Two-electron density-matrix bounds for triplet GaH₂⁻ with H1–Ga–H2 at 165°, (6e, 6o)

The model geometry, chosen for the triplet, is C2v, with these bond lengths in Å: each Ga–H 1.61. Angle: H1–Ga–H2 120°. From there the angle H1–Ga–H2 is set to 165°. H is the Coulomb Hamiltonian of 6 electrons in the 6 natural orbitals of a ³B₁ CASSCF/cc-pVDZ solution, with 14 inner orbitals (7 a₁, 1 a₂, 3 b₁, 3 b₂) kept full. This finite model is defined by its integrals in double precision, and its lower bounds say nothing about the continuum.

Orbitals (C2v labels; main atomic weights):
1 (a₁): σ(Ga–H); Ga 4s 50%, H 1s 47%
2 (b₂): σ(Ga–H); H 1s 57%, Ga 4p 43%
3 (b₁): Ga 4pπ
4 (a₁): on Ga; Ga 4p 81%, Ga 4s 11%
5 (a₁): σ*(Ga–H); H 1s 47%, Ga 4s 36%
6 (b₂): σ*(Ga–H); Ga 4p 55%, H 1s 41%

The determinant Φ with occupations |221100⟩ and unpaired spins up lies at −1924.2849 hartree. E is H's lowest triplet eigenvalue, in millihartree (mEh) from there, and −E will be called the correlation energy. How closely does each positivity condition bound E, and what does it forbid?

Energy bounds are rounded outwards (lower ones down, upper ones up). The gaps and percentages that follow come from the printed numbers, and are rounded down where marked ≥.

⟨H⟩ is linear in the one- and two-electron density matrices (the moments), so its minimum under conditions that every state obeys is a lower bound, here certified in interval arithmetic. The minimizing moments are called the optimum. With annihilators a, occupations n = a†a and their total N, ⟨B†B⟩ ≥ 0 for any linear combination B of monomials aa (D), a†a† (Q) or a†a (G). For aaa (T1) or a†aa (T2), the three-electron terms cancel in ⟨B†B + BB†⟩ ≥ 0. With S_z = S = 1, the sum rules are ⟨X(N↑ − 4)⟩ = ⟨X(N↓ − 2)⟩ = ⟨XS₊⟩ = 0 for X = 1 or a†a. They fix 6 ↑↑, 8 ↑↓ and 1 ↓↓ electron pairs, and 1, 8 and 6 hole pairs. The 314 distinct moments fill blocks of these sizes.
operators | A₁ | A₂ | B₁ | B₂
D, Q, ΔS_z = 0 | 14 | 4 | 6 | 12
D, Q, ΔS_z = ±1 | 4 | 2 | 3 | 6
G, ΔS_z = 0 | 28 | 8 | 12 | 24
G, ΔS_z = ±1 | 14 | 4 | 6 | 12
T1, ΔS_z = ±1/2 | 27 | 18 | 17 | 28
T1, ΔS_z = ±3/2 | 4 | 6 | 4 | 6
T2, ΔS_z = ±1/2 | 99 | 54 | 57 | 96
T2, ΔS_z = ±3/2 | 27 | 18 | 17 | 28

H couples Φ by V = 90 mEh to a function with occupations |201120⟩ that lies Δ = 828 above it, so those two alone reach about Δ/2 − √(V² + Δ²/4) = −9.7. Full CI (51 ³B₁ functions) gives a state Ψ with the leading weights |221100⟩ 0.956, |201120⟩ 0.012, |111111⟩ 0.010, |121110⟩ 0.0084, |021120⟩ 0.0049, |201102⟩ 0.0016 and occupations 1.968, 1.957, 1.000, 0.999, 0.059, 0.018. Ψ proves E ≤ −37.3965 and is numerically exact, so a lower bound's gap to that is its own slack. Among cheaper upper bounds, CISD (32 functions) gives −36.78 and CISDT (48 functions) gives −37.05, with excitations counted by orbital occupations.

In the ladder, Pauli caps each spin orbital at one electron. An eigenvalue is the least value of a condition's mean square over B with coefficients of norm 1, and the last column has those below −10⁻⁵ of the next two conditions, at each optimum.
conditions | E ≥ | gap | gap over −E | seconds | eigenvalues
D | −2165 | 2127.6035 | 5689% | 0.08 | Q −2.0, G −6.5
D+Pauli | −1013 | 975.6035 | 2609% | 0.1 | Q −0.99, G −3.3
DQ | −49.03 | 11.6335 | 31% | 0.1 | G −0.055, T1 −0.032
DG | −38.772 | 1.3755 | 3.7% | 0.2 | Q −0.0060, T1 −0.0075
DQG | −38.220 | 0.8235 | 2.2% | 0.2 | T1 −0.0021, T2 −0.0035
DQG+T1 | −37.4948 | 0.0983 | 0.26% | 0.4 | T2 −0.00023
DQG+T2 | −37.3984 | 0.0019 | 0.0051% | 1.6 | –
DQG+T1+T2 | −37.3980 | 0.0015 | 0.0040% | 1.8 | –

D alone lets orbital 2 [σ(Ga–H)] hold 2.94 electrons, and Pauli closes 54% of the D gap.

The D+Pauli optimum violates Q, for example on orbitals 2 [σ(Ga–H)] and 3 [Ga 4pπ]. For B = a†₂↑a†₃↑, B†B = (1−n₂↑)(1−n₃↑) = 1 − n₂↑ − n₃↑ + n₂↑n₃↑ has the rounded mean 0.000 in Ψ, but −0.811 in that optimum. In all, Q closes 99% of the D+Pauli gap. Imposing this inequality alone gives E ≥ −999, or 1.5% of the gain from Q. All of Q on these 2 orbitals gives E ≥ −999, or 1.5% of that gain.

The DQ optimum violates G, for example on orbitals 3 [Ga 4pπ] and 4 [on Ga]. Take B₁ = a†₃↑a₄↓ and B₂ = a†₄↑a₃↓.
rounded mean of | Ψ | DQ
B₁†B₁ = (1−n₃↑)n₄↓ = n₄↓ − n₃↑n₄↓ | 0.000 | 0.003
B₂†B₂ = n₃↓(1−n₄↑) = n₃↓ − n₃↓n₄↑ | 0.000 | 0.001
B₁†B₂ = a†₄↓a₃↑a†₄↑a₃↓ = −a†₄↑a†₄↓a₃↓a₃↑ | 0.000 | 0.017
In the last column the cross term's size exceeds the Cauchy–Schwarz limit √(0.003×0.001) = 0.002. For B = B₁ − B₂, ⟨B†B⟩ = 0.003 + 0.001 − 2×0.017 = −0.030, against 0.000 in Ψ. In all, G closes 93% of the DQ gap. Imposing this 2×2 block alone gives E ≥ −48.90, or 1.2% of the gain from G. All of G on these 2 orbitals gives E ≥ −48.70, or 3.1% of that gain.

The DG optimum violates Q, for example on orbitals 3 [Ga 4pπ] and 4 [on Ga]. For B = a†₃↑a†₄↑, B†B = (1−n₃↑)(1−n₄↑) = 1 − n₃↑ − n₄↑ + n₃↑n₄↑ has the rounded mean 0.0000 in Ψ, but −0.0018 in that optimum. In all, Q closes 40% of the DG gap. Imposing this inequality alone gives E ≥ −38.638, or 24% of the gain from Q. All of Q on these 2 orbitals gives E ≥ −38.638, or 24% of that gain.

The DQG optimum violates T1, for example on orbitals 1, 2 [σ(Ga–H)] and 5, 6 [σ*(Ga–H)]. Take B₁ = a₆↑a₂↓a₂↑ and B₂ = a₆↑a₅↑a₁↓ (braces are anticommutators).
rounded mean of | Ψ | DQG
{B₁†, B₁} = n₂↑n₂↓n₆↑ + (1−n₂↑)(1−n₂↓)(1−n₆↑) = 1 − n₂↑ − n₂↓ − n₆↑ + n₂↑n₂↓ + n₂↑n₆↑ + n₂↓n₆↑ | 0.0141 | 0.0134
{B₂†, B₂} = n₁↓n₅↑n₆↑ + (1−n₁↓)(1−n₅↑)(1−n₆↑) | 0.0022 | 0.0013
{B₁†, B₂} = [n₆↑ + (1−n₆↑)]a†₂↑a†₂↓a₅↑a₁↓ = a†₂↑a†₂↓a₅↑a₁↓ | −0.0051 | −0.0057
In the last column the cross term's size exceeds the Cauchy–Schwarz limit √(0.0134×0.0013) = 0.0042. For B = B₁ + 2B₂, ⟨B†B + BB†⟩ = 0.0134 + 4×0.0013 − 4×0.0057 = −0.0042, against 0.0025 in Ψ. In all, T1 closes 88% of the DQG gap. Imposing this 2×2 block alone gives E ≥ −38.175, or 6.2% of the gain from T1. All of T1 on these 4 orbitals gives E ≥ −38.010, or 29% of that gain.

The DQG optimum violates T2, for example on orbitals 3 [Ga 4pπ] and 5 [σ*(Ga–H)]. For B = a†₅↓a₃↓a₃↑, {B†, B} = n₃↑n₃↓(1−n₅↓) + (1−n₃↑)(1−n₃↓)n₅↓ = n₅↓ + n₃↑n₃↓ − n₃↑n₅↓ − n₃↓n₅↓ has the rounded mean 0.0000 in Ψ, but −0.0006 in that optimum. In all, T2 closes 99.8% of the DQG gap. Imposing this inequality alone gives E ≥ −38.209, or 1.3% of the gain from T2. All of T2 on these 2 orbitals gives E ≥ −38.209, or 1.3% of that gain.

The DQG+T1 optimum violates T2, for example on orbitals 3 [Ga 4pπ] and 4 [on Ga]. For B = a†₄↓a₃↓a₃↑, {B†, B} = n₃↑n₃↓(1−n₄↓) + (1−n₃↑)(1−n₃↓)n₄↓ = n₄↓ + n₃↑n₃↓ − n₃↑n₄↓ − n₃↓n₄↓ has the rounded mean 0.00000 in Ψ, but −0.00004 in that optimum. In all, T2 closes 98% of the DQG+T1 gap. Imposing this inequality alone gives E ≥ −37.4943, or 0.5% of the gain from T2. All of T2 on these 2 orbitals gives E ≥ −37.4938, or 1.0% of that gain.

The optima's moments, here and above, are uncertified. In this selection, n with no arrow counts both spins, and S is an orbital's spin.
rounded mean of | Ψ | DQG+T1+T2 | DQG+T1 | DQG | DQ
n₁ | 1.968 | 1.968 | 1.968 | 1.967 | 1.966
n₂ | 1.957 | 1.957 | 1.956 | 1.955 | 1.951
n₃ | 1.000 | 1.000 | 1.000 | 1.000 | 1.003
n₄ | 0.999 | 0.999 | 0.999 | 0.999 | 0.996
n₅ | 0.059 | 0.059 | 0.059 | 0.060 | 0.060
n₆ | 0.018 | 0.018 | 0.018 | 0.019 | 0.025
a†₅↑a†₅↓a₂↓a₂↑ | −0.108 | −0.108 | −0.108 | −0.110 | −0.118
a†₅↑a†₅↓a₁↓a₁↑ | −0.069 | −0.069 | −0.069 | −0.070 | −0.079
a†₆↑a†₆↓a₂↓a₂↑ | −0.040 | −0.040 | −0.040 | −0.043 | −0.071
S₃·S₄ | 0.248 | 0.248 | 0.248 | 0.248 | 0.247
S₅·S₆ | −0.008 | −0.008 | −0.008 | −0.007 | −0.006

So −37.3980 ≤ E ≤ −37.3965. CISD provably holds at least 36.78/38.220 ≥ 96.2% of the correlation energy by DQG, and 36.78/37.3980 ≥ 98.3% by DQG+T1+T2.